Local energies of the spin-½ XXZ chain with a field along x

Each site n ∈ ℤ has a spin Sₙ of length ½ (ħ = 1), and

H = Σₙ [SˣₙSˣₙ₊₁ + SʸₙSʸₙ₊₁ + 3 SᶻₙSᶻₙ₊₁ − 1.5 Sˣₙ].

Bound the ground-state energy per site, e, by Barta's inequality with Jastrow functions.

Bounds are rounded outwards (lower ones down, upper ones up). Gaps come from the printed bounds.

No pattern of turns by π about z, repeating every one or two sites, makes all off-diagonal elements negative. So replace each by minus its size, which gives an energy e′ ≤ e. The gaps below include e − e′. The ground state is then nonnegative, so for any ψ > 0, e′ is an average of the local energy Hψ/ψ per site over configurations, and at least its minimum.

For ψ = 1 the local energy is 0 on the repeated pattern ↑, −2 on ↑↓, −4/3 on ↑↑↓ and −1 on ↑↑↑↓, and a search of all patterns finds nothing lower than −2.

For ψ = Πₙ u^(2 SᶻₙSᶻₙ₊₁), lowering Sᶻₙ and raising Sᶻₙ₊₁ multiplies ψ by u^(−2Sᶻₙ₋₁ + 2Sᶻₙ₊₂); lowering Sᶻₙ, by u^(−2Sᶻₙ₋₁ − 2Sᶻₙ₊₁) (with the values before the move).

pattern | local energy | at u = 2/3
↑ | 0.75 − 0.75u⁻² | −0.9375
↑↓ | −0.75 − 1.25u² | −1.3056
↑↑↓ | −13/12 − 0.25u² | −1.1944
↑↑↑↓ | −0.625 − 0.1875(u⁻² + u²) | −1.1302
↑↑↓↓ | −0.75 − 0.25u⁻² | −1.3125

Each piece of the local energy depends on at most four consecutive spins, so a configuration is a path through overlapping words, and the lowest is a cycle. The table shows a few, including the lowest from a search of them all, the pattern ↑↑↓↓, so e ≥ −1.3125. In units of 1/144, the pieces that depend on a word's last spin and on none later add up to −135 on ↑↑↑↑, −216 on ↑↑↑↓, −228 on ↑↑↓↑, −162 on ↑↑↓↓, −72 on ↑↓↑↑, −188 on ↑↓↑↓, −216 on ↑↓↓↑, −135 on ↑↓↓↓, −135 on ↓↑↑↑, −216 on ↓↑↑↓, −188 on ↓↑↓↑, −72 on ↓↑↓↓, −162 on ↓↓↑↑, −228 on ↓↓↑↓, −216 on ↓↓↓↑, −135 on ↓↓↓↓. With V equal to −66 on ↑↑↑, −39 on ↑↑↓, 0 on ↑↓↑, −66 on ↑↓↓, −66 on ↓↑↑, 0 on ↓↑↓, −39 on ↓↓↑, −66 on ↓↓↓, adding V(word without its first spin) − V(word without its last) brings each to −189 or more.

A matrix-product state of bond dimension 32 gives e ≤ −0.938. Each row below optimizes one factor for every product of z components of its type and of even degree. The factors printed above were simplified, so a row of the same type can do better. A gap is the distance to −0.938 as a fraction of |e| ≈ 0.938.

products | factors | e ≥ | gap | some lowest patterns | time
pairs, distance ≤ 1 | 1 | −1.310 | 40% | ↑↓, ↑↑↓↓ | 0.01 s
pairs, distance ≤ 2 | 2 | −1.280 | 36% | ↑↓, ↑↑↓↓, ↑↑↑↓↓↓ | 0.01 s
pairs, distance ≤ 3 | 3 | −1.262 | 35% | ↑, ↑↓, ↑↑↓↓ | 0.02 s
pairs, distance ≤ 4 | 4 | −1.253 | 34% | ↑, ↑↓, ↑↑↓↓ | 0.03 s
pairs, distance ≤ 5 | 5 | −1.252 | 33% | ↑, ↑↓, ↑↑↑↑↓↓ | 0.06 s
pairs, distance ≤ 6 | 6 | −1.250 | 33% | ↑, ↑↓, ↑↑↓↓ | 0.2 s
degree ≤ 4, distance ≤ 5 | 15 | −1.229 | 31% | ↑↓, ↑↑↓, ↑↓↓ | 0.2 s
degree ≤ 4, distance ≤ 6 | 26 | −1.228 | 31% | ↑↓, ↑↑↓↓, ↑↑↑↑↓ | 1 s

So local energies and that state give −1.228 ≤ e ≤ −0.938. The lower bound comes from the optimized factors of the row “degree ≤ 4, distance ≤ 6”, by a separate certificate that is not printed. For comparison, locally translation-invariant density matrices on six spins give e ≥ −0.952 (0.2 s), a gap of 0.014, which is 21 times narrower than the 0.290 of local energies. Altogether, with those density matrices, −0.952 ≤ e ≤ −0.938.